Rydberg blockade on a 14-site patch of the square lattice, at detuning Δ = −1

14 atoms sit on a square grid of spacing 1 (dots are empty):
  .  .  1  .  .  .
  .  2  3  4  .  .
  5  6  7  8  9 10
  .  . 11 12 13  .
  .  .  . 14  .  .
A radius of 1.6 blockades 33 pairs. No such pair may be doubly excited. In units of half the Rabi frequency, H = −Σ σˣᵢ − Δk on the allowed configurations, where k counts excited atoms and Δ = −1. Bound the lowest energy E₀.

Bounds, including those on Hψ/ψ, ⟨k⟩ and the cliques' levels, are rounded outwards (lower ones down, upper ones up). Widths come from the printed bounds.

Keeping the blockade only inside the cliques {1}, {2,5,6}, {3,4,7,8}, {9,10,13}, {11,12,14} enlarges the space, which can only lower the energy. Each clique is then a superatom whose drive grows as √size, with lowest level −(−1 + √(1 + 4×4))/2 > −1.562, −(−1 + √(1 + 4×3))/2 > −1.303 and −(−1 + √(1 + 4×1))/2 > −0.619, so E₀ ≥ −1.562 − 3×1.303 − 0.619 = −6.09.

Off-diagonal elements are ≤ 0, so E₀ ≥ min Hψ/ψ for any ψ > 0 (Barta). The N(k) configurations with k excitations leave at most F(k) atoms free to be excited. Take ψ = 0.45ᵏ. Then Hψ/ψ (last column) is lowest for an excited set that leaves the most free:
k | N | such a set | its free atoms | F | −k/0.45 + k − 0.45F ≥
0 | 1 | {} | {1…14} | 14 | −6.3
1 | 14 | {5} | {1,3,4,7…14} | 11 | −6.18
2 | 58 | {1,5} | {7…14} | 8 | −6.05
3 | 84 | {1,5,10} | {7,8,11,12,14} | 5 | −5.92
4 | 41 | {1,5,7,14} | {9,10} | 2 | −5.79
5 | 4 | {1,5,7,9,14} | {} | 0 | −6.12
So this ψ gives E₀ ≥ −6.30. From above, ψ = 0.4ᵏ weights the rows by N×0.16ᵏ ≈ 1, 2.24, 1.48, 0.344, 0.0269, 0.000419. The unrounded weights give ⟨k⟩ ≥ 1.246, so E₀ ≤ −(−1 + 2/0.4)⟨k⟩ ≤ −4.98.

Now let ψ be any function of k. Barta gives E₀ ≥ −6.09 if every ratio r(k) = ψ(k+1)/ψ(k) has F(k)r(k) ≤ 6.09 + k − k/r(k−1). Rounding each down:
  r(0) = 6.09/14 → 0.435
  r(1) = (6.09 + 1 − 1/0.435)/11 → 0.435
  r(2) = (6.09 + 2 − 2/0.435)/8 → 0.436
  r(3) = (6.09 + 3 − 3/0.436)/5 → 0.441
  r(4) = (6.09 + 4 − 4/0.441)/2 → 0.509
and finally 6.09 + 5 − 5/0.509 ≈ 1.3 ≥ 0. This is a tridiagonal eigenproblem with squared off-diagonals (k+1)F(k) = 14, 22, 24, 20, 10. Rayleigh's upper bound replaces F(k) by its mean (k+1)N(k+1)/N(k), giving 14, 2²×58/14 ≈ 16.6, 3²×84/58 ≈ 13.0, 4²×41/84 ≈ 7.81, 5²×4/41 ≈ 2.44.

Or each excited atom brings its own factor:
atoms | neighbours | factor | true occupation ≈
5, 10 | 5: {2,6} | 0.51 | 0.17
1, 14 | 1: {2,3,4} | 0.53 | 0.14
2, 13 | 2: {1,3,5,6,7} | 0.4 | 0.06
4, 11 | 4: {1,3,7,8,9} | 0.41 | 0.08
6, 9 | 6: {2,3,5,7,11} | 0.4 | 0.07
3, 12 | 3: {1,2,4,6,7,8} | 0.34 | 0.06
7, 8 | 7: {2,3,4,6,8,11,12} | 0.38 | 0.06
Of the 202 configurations, none is worse than the first of these three:
  none excited, all free: −2×0.53 − 4×0.4 − 2×0.34 − 2×0.41 − 2×0.51 − 2×0.38 ≥ −5.940
  {2,4,11,13} excited, none free: 4 − 2/0.4 − 2/0.41 ≥ −5.879
  {1,5,7,9,14} excited, none free: 5 − 2/0.53 − 1/0.51 − 1/0.38 − 1/0.4 ≥ −5.866
So E₀ ≥ −5.940, against −6.30 with one factor.

Barta's and Rayleigh's bounds, each optimized separately, with parameters counted after symmetry and widths relative to the 5.0914 that driving provably gains:
  ψ(k), from the two tridiagonal eigenvalues (5 parameters): [−6.0810, −5.0032], 21%
  a factor per excited atom (7 parameters): [−5.9097, −5.0800], 16%
  × a function of k (11 parameters): [−5.3866, −5.0836], 6.0%
  × a factor per free atom (17 parameters): [−5.1387, −5.0911], 0.93%
  × pair factors at distance 2 in the blockade graph (34 parameters): [−5.1129, −5.0912], 0.43%
  eigenvector (all 202 configurations): [−5.0915, −5.0914]

Eigenvectors also give E₀ ≥ −4.7906 at Δ = −1.25 and −5.4236 at −0.75. By concavity in Δ, the ground state's ⟨k⟩ lies between 4(5.0914 − 4.7906) = 1.2032 and 4(5.4236 − 5.0914) = 1.3288.